Heat-bath dynamics of the paths of a 3-state Markov chain

A doubly infinite sequence of the letters a, b, c is a stationary Markov chain, whose transition matrix is [[2,2,0], [1,1,2], [1,3,0]]/4. At rate 1 each site is redrawn given all the others. Bound the generator's gap Δ in equilibrium.

All bounds are rounded outwards (lower ones down, upper ones up). The percentage width comes from the printed bounds, as does the percentage after “at least”, which is rounded down.

Minus the generator is H = Σhᵢ, with projectors hᵢ = 1 − (conditional average over site i). In each context, with a dot for that site, the odds of a:b:c are
2:1:0 in a·a a·b
2:1:2 in b·a
2:1:6 in b·b
2:3:0 in c·a c·b
Elsewhere its value is forced.
The moves connect all fillings of 2 or more sites, so only constants are invariant.

Path coupling gives Δ ≥ κ if a one-site difference between two copies always heals faster, by κ, than it spreads. The same update rule extends to forbidden configurations, so the copies may pass through those. The difference heals at rate 1, and spreads at the total variation by which it shifts a neighbour's law. When the site beyond is a, b, c, that is:
difference | left | right | worst total
a/b | 0, 4/15, 0 | 2/5, 2/3, 0 | 14/15
a/c | 2/3, 4/5, 2/5 | 4/15, 4/15, 0 | 16/15
b/c | 2/3, 8/9, 2/5 | 2/5, 2/3, 0 | 14/9
So κ = 1 − 14/9 = −5/9, which fails.

On 2 free sites (in parentheses) between fixed ones, the slowest blocks of H are
a(aa,ab,ba,bb,bc)b: [[6,−3,−3,0,0], [−6,9,0,−3,0], [−6,0,13,−1,−6], [0,−6,−2,14,−6], [0,0,−2,−1,3]]/9, eigenvalues 0, 1/3, 1, 5/3, 2
b(aa,ab,ba,bb,bc,ca,cb)a: [[42,−15,−9,0,0,−18,0], [−30,65,0,−5,0,0,−30], [−18,0,63,−9,−18,−18,0], [0,−10,−18,76,−18,0,−30], [0,0,−18,−9,27,0,0], [−18,0,−9,0,0,54,−27], [0,−10,0,−5,0,−18,33]]/45, characteristic polynomial x(x − 2)²(3375x⁴ − 13500x³ + 18890x² − 10780x + 2079), eigenvalues 0, 0.410, 0.767, 1.23, 1.59, …
b(aa,ab,ba,bb,bc,ca,cb)b: [[42,−15,−9,0,0,−18,0], [−30,65,0,−5,0,0,−30], [−18,0,71,−5,−30,−18,0], [0,−10,−10,80,−30,0,−30], [0,0,−10,−5,15,0,0], [−18,0,−9,0,0,54,−27], [0,−10,0,−5,0,−18,33]]/45, characteristic polynomial x(x − 2)²(2025x⁴ − 8100x³ + 10886x² − 5572x + 825), eigenvalues 0, 0.246, 0.764, 1.24, 1.75, …

A short certificate, checked exactly, is M = 0.2{h₁,h₂} + 0.5{h₂,h₃} + 0.3{h₃,h₄} + 0.4{h₁,h₃} + 0.6{h₂,h₄} + {h₁,h₄} + ΣᵢΣ_P aᵢ(P) Pᵢ ≥ 0, where h = ΣP, with one projector P for each context:
context | a₁, a₂, a₃, a₄ | 1 − Σa
a·a | 0.1, 0.5, 0.25, 0.07 | 0.08
a·b | 0.05, 0.5, 0.4, −0.03 | 0.08
b·a | 0.16, 0.3, 0.33, 0.13 | 0.08
b·b | 0.02, 0.29, 0.4, 0.21 | 0.08
c·a | 0.2, 0.2, 0.3, 0.22 | 0.08
c·b | 0, 0.4, 0.4, 0.12 | 0.08
The anticommutators have total weight 1 at each distance up to 3, as in H², and farther terms commute and have products ≥ 0. So the translates of M add up to at most H² − 0.08H, and Δ ≥ 0.08.

The transfer matrix on a, b, c is [[2,2,0], [1,1,2], [1,3,0]]/4. From (2x + 1)(4x − 1)(x − 1) = 0 its top eigenvalue is 1, with left vector (3, 4, 2) and right (1, 1, 1). So P(aa) = 1/6, P(ab) = 1/6, P(ba) = 1/9, P(bb) = 1/9, P(bc) = 2/9, P(ca) = 1/18, P(cb) = 1/6.

Upper bounds. A test function Σₓe^(ikx)uₓ gives Δ ≤ f/S, its Dirichlet form over its variance, per site. Below, [w] is 1 where the string w occurs and 0 elsewhere. For u = [b] − [c] at k = π, f sums probability × rate × |change|² over one direction of each move that contributes: (c→a)a 1/18 × 2/5 × 1; (c→a)b 1/6 × 2/9 × 1; (c→b)a 1/18 × 1/5 × 4; (c→b)b 1/6 × 1/9 × 4; a(b→a)a 1/24 × 2/3 × 1; a(b→a)b 1/24 × 2/3 × 1; b(b→a)a 1/36 × 2/5 × 1; b(b→a)b 1/36 × 2/9 × 1; c(b→a)a 1/24 × 2/5 × 1; c(b→a)b 1/24 × 2/5 × 1. S is the Fourier sum of the covariances at all distances. The best few distinct bounds from each length of string, with k the best multiple of π/2 or π/3 for each u:
u | mean | covariance at distance 0, 1, … | k | S | f | Δ ≤
[b] | 4/9 | 20/81, −7/81, 17/324 | π | 28/45 | 11/81 | 55/252
[c] | 2/9 | 14/81, −4/81, 11/324 | π | 2/5 | 4/45 | 2/9
[a] − [c] | 1/9 | 44/81, 8/81, 7/162 | 0 | 68/81 | 151/405 | 151/340
[b] − [c] | 2/9 | 50/81, −53/162, 103/648 | π | 86/45 | 23/81 | 115/774
[bc] | 2/9 | 14/81, −4/81, 11/324 | π | 2/5 | 4/45 | 2/9
[cb] | 1/6 | 5/36, −1/36, 5/144 | π | 19/60 | 4/45 | 16/57
[bcb] | 1/6 | 5/36, −1/36, 5/144 | π | 19/60 | 4/45 | 16/57
[cbc] | 1/12 | 11/144, −1/144, 7/288 | π | 41/240 | 59/720 | 59/123
Optimizing u on 2, 3, 4, 5, 6 sites (4, 10, 24, 58, 140 parameters, 0.09 s) gives Δ ≤ 0.1465, 0.13843, 0.13822, 0.13819, 0.13819 at k = π.

Lower bounds. Let εₘ be the least nonzero level of m consecutive terms with the worst fixed boundary. Terms more than 1 apart commute, so their products are ≥ 0, and ‖h‖ ≤ 1. Squaring the block and adding its translates, as Knabe did, then gives Δ ≥ (mεₘ − 1)/(m − 1). Gosset and Mozgunov's weights j(m + 1 − j) on the terms give (28/27)(ε₆ − 3/28) at m = 6. More flexibly, a semidefinite program makes Σᵢⱼhᵢhⱼ/(m − |i − j|) − γΣhᵢ/m + Y⊗1 − 1⊗Y ≥ 0 on the block, where Y acts on the excited states of m − 1 terms, within each class of strings that they connect. Over all translates Y cancels and only distant products are missing, so H² ≥ γH and Δ ≥ γ.
m | largest matrix | εₘ ≥ | that boundary | Knabe | Gosset–Mozgunov | unknowns in Y | γ | seconds
2 | 7 | 0.2459 | b…b | none | none | 10 | fails (≈ −0.012) | 0.02
3 | 17 | 0.2445 | b…b | none | none | 87 | 0.124 | 0.05
4 | 41 | 0.2004 | b…b | none | 0.000476 | 577 | 0.1369 | 0.2
5 | 99 | 0.1910 | b…b | none | 0.0526 | 3532 | 0.13770 | 8
6 | 239 | 0.1764 | b…b | 0.0116 | 0.0718 | – | not run | 0.1

What mattered at m = 4. Each version of that inequality is limited by a worst block state (uncertified), whose products at distance 0, 1, … add up to about the best γ, in units of its energy. With Y = 0 it has 18, 30, 32, 20% of its energy on successive terms, whereas Y forces equal shares.
version | % of its energy in the leading contexts | products by distance | γ
Y = 0 | b·b: 50, b·a: 32, a·a: 6, c·a: 5, the rest: 7 | 1.000, −1.086, 0.034, 0.001 | none
no products beyond distance 1 | b·a: 38, b·b: 36, a·a: 10, c·a: 7, the rest: 9 | 1.0000, −0.9285 | 0.0715
full | b·b: 39, b·a: 35, a·a: 10, c·a: 7, the rest: 9 | 1.000, −0.897, 0.033, 0.001 | 0.1369

So 0.13770 ≤ Δ ≤ 0.13819, a width of 0.35% of the upper bound. The level ε₆ exceeds Δ by at least 27%.